The hyperfine ground state of an organic radical with 14 nuclei

A spin 1/2, S₁, has H = Σ A S₁·I (model values, MHz) with 2 × ¹H (I = 1/2, A = 30), 2 × ¹H (I = 1/2, A = 8), 4 × ²H (I = 1, A = 4), 2 × ¹H (I = 1/2, A = 3) and 4 × ¹³C (I = 1/2, A = −6). Bound the lowest energy E₀.

Bounds are rounded outwards (lower ones down, upper ones up), term by term in the sums for δ. Errors come from the printed bounds.

E₀ is at least the sum of the minima of H's parts, and for spins a ≤ b a dot product lies between −a(b+1) and ab. Nucleus by nucleus, E₀ ≥ −2×30×(1/2)×(1/2 + 1) − 2×8×(1/2)×(1/2 + 1) − 4×4×(1/2)×(1 + 1) − 2×3×(1/2)×(1/2 + 1) − 4×6×(1/2)×(1/2) = −83.5.

Call the groups' total spins S₂ to S₆. A star of bonds has no sign problem, so by Perron–Frobenius the ground state has each at its largest size, K = 2×1/2 = 1 for S₂, 2×1/2 = 1 for S₃, 4×1 = 4 for S₄, 2×1/2 = 1 for S₅ and 4×1/2 = 2 for S₆. Lieb–Mattis gives its total spin, S = |1 + 1 + 4 + 1 − 2 − 1/2| = 9/2. The collinear state gives E₀ ≤ −(1/2)×(30×1 + 8×1 + 4×4 + 3×1 + 6×2) = −34.5, and group by group E₀ ≥ −30×(1/2)×(1 + 1) − 8×(1/2)×(1 + 1) − 4×(1/2)×(4 + 1) − 3×(1/2)×(1 + 1) − 6×(1/2)×2 = −57.

Slice the couplings into nested layers, each with one coupling to a sum of spins S(…):
  22 S₁·S₂ ≥ −22×(1/2)×(1 + 1) = −22
  4 S₁·S(2,3) ≥ −4×(1/2)×(2 + 1) = −6
  S₁·S(2,3,4) ≥ −1×(1/2)×(6 + 1) = −3.5
  3 S₁·S(2,3,4,5) ≥ −3×(1/2)×(7 + 1) = −12
  −6 S₁·S₆ ≥ −6×(1/2)×2 = −6
So E₀ ≥ −49.5.

The negative couplings give at least −6, and the positive ones can be treated better. For spin 1/2 and A > 0 the ground state has every group up and the central spin down, mixed with single flip-flops. Its energy is −ΣAK/2 − δ, where the secular equation reads δ = Σ A²K/(2ΣAK + 2δ − A). Here 2ΣAK = 114 and A²K = 30²×1 = 900, 8²×1 = 64, 4²×4 = 64, 3²×1 = 9. The right side falls with δ, so upper and lower bounds alternate, starting from half the largest A:
  δ ≤ 15 gives δ ≥ 900/114 + 64/136 + 64/140 + 9/141 ≥ 7.894 + 0.47 + 0.457 + 0.063 = 8.884
  δ ≥ 8.884 gives δ ≤ 900/101.768 + 64/123.768 + 64/127.768 + 9/128.768 ≤ 8.844 + 0.518 + 0.501 + 0.07 = 9.933
  δ ≤ 9.933 gives δ ≥ 900/103.866 + 64/125.866 + 64/129.866 + 9/130.866 ≥ 8.665 + 0.5084 + 0.4928 + 0.0687 = 9.7349
  δ ≥ 9.7349 gives δ ≤ 900/103.4698 + 64/125.4698 + 64/129.4698 + 9/130.4698 ≤ 8.6982 + 0.5101 + 0.4944 + 0.069 = 9.7717
So E₀ ≥ −6 − (114/4 + 9.7717) = −44.2717.

From above, couple spins of sizes a and b to c (a ⊗ b → c), step by step. In a coupled state Sᵢ acts as gᵢS(X) (projection theorem), with g = 1 at first. Joining X to Y adds the energy G times the product S(X)·S(Y), where G = Σ A gᵢgⱼ over the bonds between them:
  Align S(1,6) to 5/2: g = 1/5 for spin 1/2 and 4/5 for spin 2, inner bonds −6×1 = −6.
  Align S(3,4,5) to 6: g = 1/6 for spin 1 and 2/3 for spin 4.
  S(1,6) with S₂, 5/2 ⊗ 1 → 3/2: product (3.75 − 8.75 − 2)/2 = −3.5, G = 30×(1/5) = 6, energy −21; g scales by (8.75 − 3.5)/3.75 = 7/5 and −2/5.
  S(1,2,6) with S(3,4,5), 3/2 ⊗ 6 → 9/2: product (24.75 − 3.75 − 42)/2 = −10.5, G = 8×(1/6)×(7/25) + 4×(7/25)×(2/3) + 3×(1/6)×(7/25) = 1.26, energy −13.23.
So E₀ ≤ −6 − 21 − 13.23 = −40.23, with S = 9/2.

Diagonalizing 135 states certifies −43.384 ≤ E₀ ≤ −43.383 MHz. Measured from the upper end, and relative to the 8.883 that it gains below the collinear state, the errors are 452% for nuclei, 153% for groups, 69% for layers, 10% for δ and 35% for the coupled state. At total Sᶻ = 9/2, ⟨Sᶻ⟩ ≈ −0.337 for S₁, 0.779 for S₂, 0.910 for S₃, 3.800 for S₄, 0.964 for S₅ and −1.615 for S₆, which add up to it apart from rounding.